Error bounds on the quadrupole moment Θ_xx of perylene

Perylene, C₂₀H₁₂, has the SMILES c1cc2cccc3c4cccc5cccc(c(c1)c23)c54, whose order numbers its heavy atoms. It is held planar, with these (y, z) in Å and their images under y → −y and z → −z: C1 (−2.42, −2.89), C2 (−1.23, −3.58), C3 (0, −2.88), C6 (2.43, −1.48), C7 (1.25, −0.74), C19 (0, −1.44). Hydrogens lie on the outer bisectors, with C–H = 1.09 Å. Ĥ is the Coulomb Hamiltonian of 6 of its 20 valence π electrons (126 electrons in all are frozen) in 11 orbitals: π₈² π₉² π₁₀² of Hartree–Fock (RHF) in 6-31G, and the lowest 8 of the 10 virtual π combinations closest to the STO-3G space. Its rounded integrals define a finite-basis problem, not the continuum one. Energies are in mEh, with totals counted from E(RHF) = −764.135 Eh. The Fock levels are π₈ −324, π₉ −319, π₁₀ −238, π₁₁ 110, π₁₂ 206 (12% each on C19 and C20), π₁₃ 212, π₁₄ 221, π₁₅ 226 (9% each on C19 and C20), π₁₆ 338, π₁₇ 354 and π₁₈ 407. Percentages are uncertified weights of orbitals on atoms and, below, of vectors in excitations i → a of the RHF determinant (only the largest are listed).

ψ is the lowest of 2325 ¹Ag states (in D₂h), and A is the quadrupole moment Θ_xx, ½Σq(3x² − r²) over all charges q, about the centre of nuclear charge (in ea₀²). Operators are projected on these states. Atomic orbitals are the valence STO-3G functions, projected on all valence π orbitals, inactive ones included, and Löwdin-orthogonalized. Enclose ⟨A⟩ in ψ from the means E, a and standard deviations σ, Δ of Ĥ, A in trial states φ: the normalized Møller–Plesset wavefunctions through a given order. A sharp floor under the second level may be used. Bounds are rounded outwards. Widths are taken from the printed bounds; other table entries, intermediate steps and diagnostics use unrounded values.

As an exception, ratios quoted in the text come from the printed numbers. Bounds on sin θ and the margin after ± are rounded up, and the worst-case cos θ down.

The one-electron matrix of A has the rounded eigenvalues 4.3, 6.8, 8.8, …, 21.4, 24.7, 24.9, and the nuclei and frozen electrons add −108.1. Filling the unrounded ones from either end with 3 pairs gives A₋ = −69 ≤ A ≤ A₊ = 34. Shell by shell, RHF gives −108.135 (nuclei and frozen electrons) + 2×14.022 (π₈) + 2×14.318 (π₉) + 2×15.572 (π₁₀) ≈ −20.31. The determinant's Δ² = 2×5.74² (π₈ → π₁₂) + 2×5.53² (π₉ → π₁₃) + 2×5.46² (π₁₀ → π₁₄) + 2×2.79² (π₉ → π₁₆) + 2×2.73² (π₈ → π₁₅) + 2×2.40² (π₁₀ → π₁₈) ≈ 15.1², and its σ² = 167² is 13% π₈ π₉ → π₁₂ π₁₃, 8.2% π₈ π₁₀ → π₁₁ π₁₃ and 7.3% π₉ π₁₀ → π₁₃ π₁₄. The second ¹Ag level (68% π₁₀ → π₁₄), rounded down, is β = 260. A verified Cholesky factorization of Ĥ − β plus a rank-one term proves that only ψ lies below it (this step needs the whole matrix, and is not timed below).

Write ψ = φ cos θ + χ sin θ, with χ ⊥ φ. Any admixture of levels above β adds to the spread of φ's energy, so (Temple, Eckart) tan θ ≤ σ/(β − E), which for order 1 is 51.49/(260 + 31.7): at worst, sin θ = 0.174 and cos θ = 0.9847. If B ⪰ 0 has mean b in φ, Cauchy–Schwarz gives ⟨B⟩ ≥ ⟨ψ|B|φ⟩²/b ≥ (b cos θ − Δ sin θ)²/b for a positive bracket (Weinhold). Here a = −20.3 and Δ = 13.86. For B = A + 69 the bracket is 48.7×0.9847 − 13.86×0.174 = 45.5, so ⟨A⟩ ≥ −69 + 45.5²/48.7 ≈ −27. For B = 34 − A the bracket is 54.3×0.9847 − 13.86×0.174 = 51.1, so ⟨A⟩ ≤ 34 − 51.1²/54.3 ≈ −14. Without Δ, the bound a ± (A₊ − A₋) sin θ = −20.3 ± 18.0 is 2.8 times as wide.

The same steps for each trial state, with the milliseconds taken to find it, give:
φ | dimension | ms | E | σ | a | Δ | sin θ ≤ | lower | upper
RHF | 1 | <0.1 | 0.0 | 167 | −20.3 | 15.1 | 0.542 | −47 | 9
order 1 | 91 | 3 | −31.7 | 51.5 | −20.3 | 13.9 | 0.174 | −27 | −14
order 2 | 1257 | 6 | −34.6 | 19.8 | −20.1 | 13.6 | 0.0672 | −22.2 | −18.1
order 3 | 2325 | 8 | −35.1 | 8.71 | −20.1 | 13.5 | 0.0296 | −21.0 | −19.2
order 4 | 2325 | 10 | −35.2 | 4.00 | −20.07 | 13.5 | 0.0136 | −20.45 | −19.69
order 6 | 2325 | 14 | −35.2 | 0.904 | −20.05 | 13.4 | 0.00307 | −20.14 | −19.97
order 8 | 2325 | 18 | −35.2 | 0.213 | −20.049 | 13.4 | 0.000723 | −20.069 | −20.029

The RHF value, −20.3108, is first excluded by order 6, and order 8 proves that correlation in this space raises ⟨A⟩ by 0.241 to 0.282 ea₀². ⟨A⟩ is negative, as order 1 is the first to prove. The width at order 8 is 15% of 0.263, the distance from RHF's −20.311 to the uncertified true −20.048.

Diagonalization (uncertified) gives E₀ = −35.18 and ⟨A⟩ = −20.0478, and locates the slack. For some of the trial states, the table compares the bound on sin θ that an exact E₀ would allow with the true value, and then shows what the error χ is made of and how much it changes ⟨A⟩:
φ | E − E₀ | Eckart's √((E − E₀)/(β − E₀)) | true sin θ | χ | cosine of χ and (A − a)φ | linear term, sin 2θ ⟨χ, Aφ⟩ | ⟨A⟩ − a
order 1 | 3.4 | 0.11 | 0.074 | 74% doubles | 0.12 | 0.23 | 0.23
order 2 | 0.56 | 0.044 | 0.031 | 69% doubles | 0.12 | 0.10 | 0.10
order 3 | 0.11 | 0.020 | 0.014 | 65% doubles | 0.12 | 0.045 | 0.045
order 4 | 0.024 | 0.0090 | 0.0067 | 62% doubles | 0.12 | 0.021 | 0.021
order 6 | 0.0012 | 0.0021 | 0.0015 | 57% doubles | 0.13 | 0.0054 | 0.0054

At order 2, the bound on sin θ is 2.2 times the truth: it allows for an error only 295 above E₀, while the root-mean-square excitation is 635. For order 2, (A − a)φ is 95% singles and χ mainly doubles, and taking the two as parallel overstates the linear term 8.3-fold.

With order 8's sin θ ≤ 0.000723, other observables are bounded too:
observable | range | RHF | a | Δ | lower | upper
π population of C5, the number of electrons in its atomic orbital, averaged over its D₂h images | [0.662, 1.626] | 0.997 | 0.99830 | 0.171 | 0.99805 | 0.99856
electron repulsion, Σ1/r_ij over pairs of the 6 active electrons (in Eh) | [2.01, 4.1] | 2.4434 | 2.37849 | 0.170 | 2.37824 | 2.37874